Delsarte–Yudin bounds for 160 particles on the sphere S⁴ with the Riesz repulsion 1/r⁵

N = 160 classical particles lie on the unit sphere in ℝ⁵, and r is the chord between two. The energy E sums 1/r⁵ over all 12720 pairs, and E₀ is its minimum.

Bounds are rounded outwards (lower ones down, upper ones up). Gaps come from the printed bounds, and shares of the gap are rounded so that they add up.

With t = x·y = 1 − r²/2, a pair has f(t) = 1/(2 − 2t)^(5/2). The zonal polynomials of S⁴ are P₁ = t, P₂ = (5t² − 1)/4, P₃ = (7t³ − 3t)/4, P₄ = (21t⁴ − 14t² + 1)/8, P₅ = (33t⁵ − 30t³ + 5t)/8, P₆ = (429t⁶ − 495t⁴ + 135t² − 5)/64, … By the addition theorem, each structure factor S_k = 1 + (1/80) Σ_pairs P_k(t) is a sum of squares. For h = Σ c_k P_k,
E = 12800 c₀ − 80 h(1) + Σ_pairs (f − h) + 80 Σ_(k≥1) c_k S_k,
so E₀ ≥ 12800 c₀ − 80 h(1) if h ≤ f and c₁, c₂, … ≥ 0.

Where should h touch f? The uniform moments are ⟨t^j⟩ = 0, 1/5, 0, 3/35, 0, 1/21, 0, 1/33, 0, … If S₁ to S_m vanished, a particle's 159 partners would have Σ t^j = 160⟨t^j⟩ − 1 = −1, 31, −1, 89/7, −1, 139/21, −1, 127/33, −1, … up to j = m. Rule m, the Gauss or Radau quadrature for these sums, puts w partners at each root t of a polynomial. As f's derivatives are nonnegative, its Hermite interpolant there is an h ≤ f. Each has c_k ≥ 0, and proves E₀ ≥ 80 Σ w f. The last column is the rule's own 1 + Σ w P_(m+1)(t), which no real configuration can make negative. All entries are calculated from the unrounded t and w.
m | polynomial | t (w) | f(t) | lower bound | S_(m+1)
1 | 159t + 1 | −0.006 (159) | 0.1740 | 2213 | −39
2 | (t + 1)(79t − 15) | −1 (26.21), 0.190 (132.79) | 0.03125, 0.2993 | 3244 | −43
3 | 77t² + 2t − 15 | −5/11 (78.29), 3/7 (80.71) | 0.06928, 0.7162 | 5057 | −17
4 | (t + 1)(105t² − 26t − 15) | −1 (7.72), −0.274 (90.73), 0.522 (60.55) | 0.03125, 0.09651, 1.116 | 6127 | −19
5 | 98t³ + 7t² − 40t − 1 | −0.663 (35.65), −0.025 (83.27), 0.617 (40.08) | 0.04953, 0.1662, 1.947 | 7490 | −9.2
6 | (t + 1)(273t³ − 63t² − 91t + 9) | −1 (2.98), −0.525 (49.48), 0.095 (75.04), 0.660 (31.5) | 0.03125, 0.06160, 0.2270, 2.624 | 8226 | −9.0
7 | 231t⁴ + 42t³ − 140t² − 14t + 9 | −0.778 (16.96), −0.323 (56.66), 0.222 (61.11), 0.697 (24.28) | 0.04194, 0.08776, 0.3313, 3.503 | 8878 | −4.0
8 | (t + 1)(297t⁴ − 24t³ − 162t² + 8t + 9) | −1 (1.26), −0.682 (25.31), −0.226 (56.9), 0.277 (53.86), 0.711 (21.67) | 0.03125, 0.04820, 0.1063, 0.3983, 3.924 | 9103 | −2.0
9 | 363t⁵ + 231t⁴ − 246t³ − 126t² + 27t + 7 | −0.882 (5.42), −0.594 (28.37), −0.173 (53.93), 0.298 (50.37), 0.714 (20.9) | 0.03638, 0.05507, 0.1187, 0.4286, 4.054 | 9159 | 3.9
At m = 10, the rule has a root outside (−1, 1). Rule 9 has S₁₁ = 6.3, S₁₂ = −2.6, S₁₃ = −2.6, S₁₄ = 2.6, S₁₅ = 1.0.

For an explicit h of degree 5, round the nodes to −0.7, −0.7, 0, 0, 0.6, 0.6 (doubled where h is tangent). Calculated unrounded and shown to 5 decimals, f's divided differences are
order 0: 0.04691, 0.04691, 0.17678, 0.17678, 1.74693, 1.74693
order 1: 0.06899, 0.18552, 0.44194, 2.61692, 10.9183
order 2: 0.16647, 0.36632, 3.62496, 13.83564
order 3: 0.2855, 2.50665, 17.01779
order 4: 1.70857, 11.16242
order 5: 7.27219
h = 0.04691 + 0.06899(t + 0.7) + 0.16647(t + 0.7)² + 0.2855(t + 0.7)²t + 1.70857(t + 0.7)²t² + 7.27219(t + 0.7)²t²(t − 0.6)
= 0.17678 + 0.44194t − 0.73465t² + 0.13224t³ + 7.52632t⁴ + 7.27219t⁵
= 0.67496 + 2.23009 P₁ + 3.42632 P₂ + 3.85333 P₃ + 2.86717 P₄ + 1.76295 P₅.
Here f − h = (t + 0.7)²t²(t − 0.6)² f⁽⁶⁾(ξ)/720 ≥ 0, h(1) = 14.81482 and E₀ ≥ 7454.

Rule 9 violates S₁₂ ≥ 0. Linear programs go further, with h ≤ f proved in interval arithmetic.
degree | k > 9 held at S_k ≈ 0 | nearest shells t (w) with w ≥ 0.01, uncertified | lower bound | next S_k ≤ −0.002 (k ≤ 28) | seconds
12 | 12 | −0.159 (52.07), 0.302 (49.67), 0.715 (20.81) | 9165 | S₁₃ = −4.4 | 0.09
13 | 12, 13 | −0.068 (36.36), 0.315 (46.19), 0.716 (20.51) | 9180 | S₁₄ = −2.3 | 0.09
14 | 12, 13, 14 | 0.016 (28.08), 0.328 (42.44), 0.717 (20.31) | 9189 | S₁₅ = −1.4 | 0.09
15 | 12, 13, 14, 15 | 0.07 (25.58), 0.336 (39.46), 0.717 (20.2) | 9194 | S₁₉ = −0.67 | 0.09
28 | 12, 13, 14, 15, 19 | 0.083 (24.59), 0.338 (38.81), 0.717 (20.19) | 9194 | – | 0.1

The best of 346 numerical descents has, numerically, 4 kinds of site (80 + 40 + 20 + 20), with t from −1 to 0.768. Its verified energy gives 9194 ≤ E₀ ≤ 9343. Relative to the upper bound, the gap is 76% at degree 1, 65% at 2, 46% at 3, 34% at 4, 20% at 5, 12% at 6, 5.0% at 7, 2.6% at 8, 2.0% at 9, 1.9% at 12, 1.7% at 13, 1.6% at 14, 1.6% at 15 and 1.6% at 28.

Of the remaining gap of 149, Σ (f − h) supplies 52.8% (all shares are uncertified, and from unrounded values). Here the trial's pairs are assigned to the relaxed optimum's nearest shell in t:
r | partners, relaxed | partners, trial | share of gap
0.752 | 20.2 | 21.13 | 47.4%
1.151 | 38.8 | 40.88 | 4.4%
1.354 | 24.6 | 23.5 | 0.2%
1.563 | 36.3 | 24.5 | 0.1%
1.648 | 12.6 | 26.38 | under 0.1%
1.790 | 13.9 | 4.13 | under 0.1%
1.870 | 11.4 | 17.5 | under 0.1%
1.988 | 1.28 | 1 | 0.7%
The S_k supply 47.2%, with 3.5% from those that the next table leaves out. Forbidding P_k at degree 28 adds the last column to the relative gap. A 0 means zero within the solvers' tolerance.
k | c_k | relaxed S_k | trial S_k | share of gap | loss
1 | 3.62 | 0 | 0 | 0% | 89%
2 | 6.71 | 0 | 0 | 0% | 70%
7 | 4.00 | 0 | 0 | 0% | 8.6%
8 | 1.84 | 0 | 0.30 | 29.9% | 2.1%
9 | 0.499 | 0 | 0 | 0% | 0.29%
10 | 0 | 5.5 | 5.9 | 0% | 0
11 | 0 | 1.9 | 0 | 0% | 0
12 | 0.159 | 0 | 1.1 | 9.5% | 0.22%
14 | 0.160 | 0 | 0.49 | 4.3% | 0.15%

No slack term can exceed the gap, so a ground state has every r ≥ 0.35 (by interval bounds on the last f − h; the trial's least is 0.681).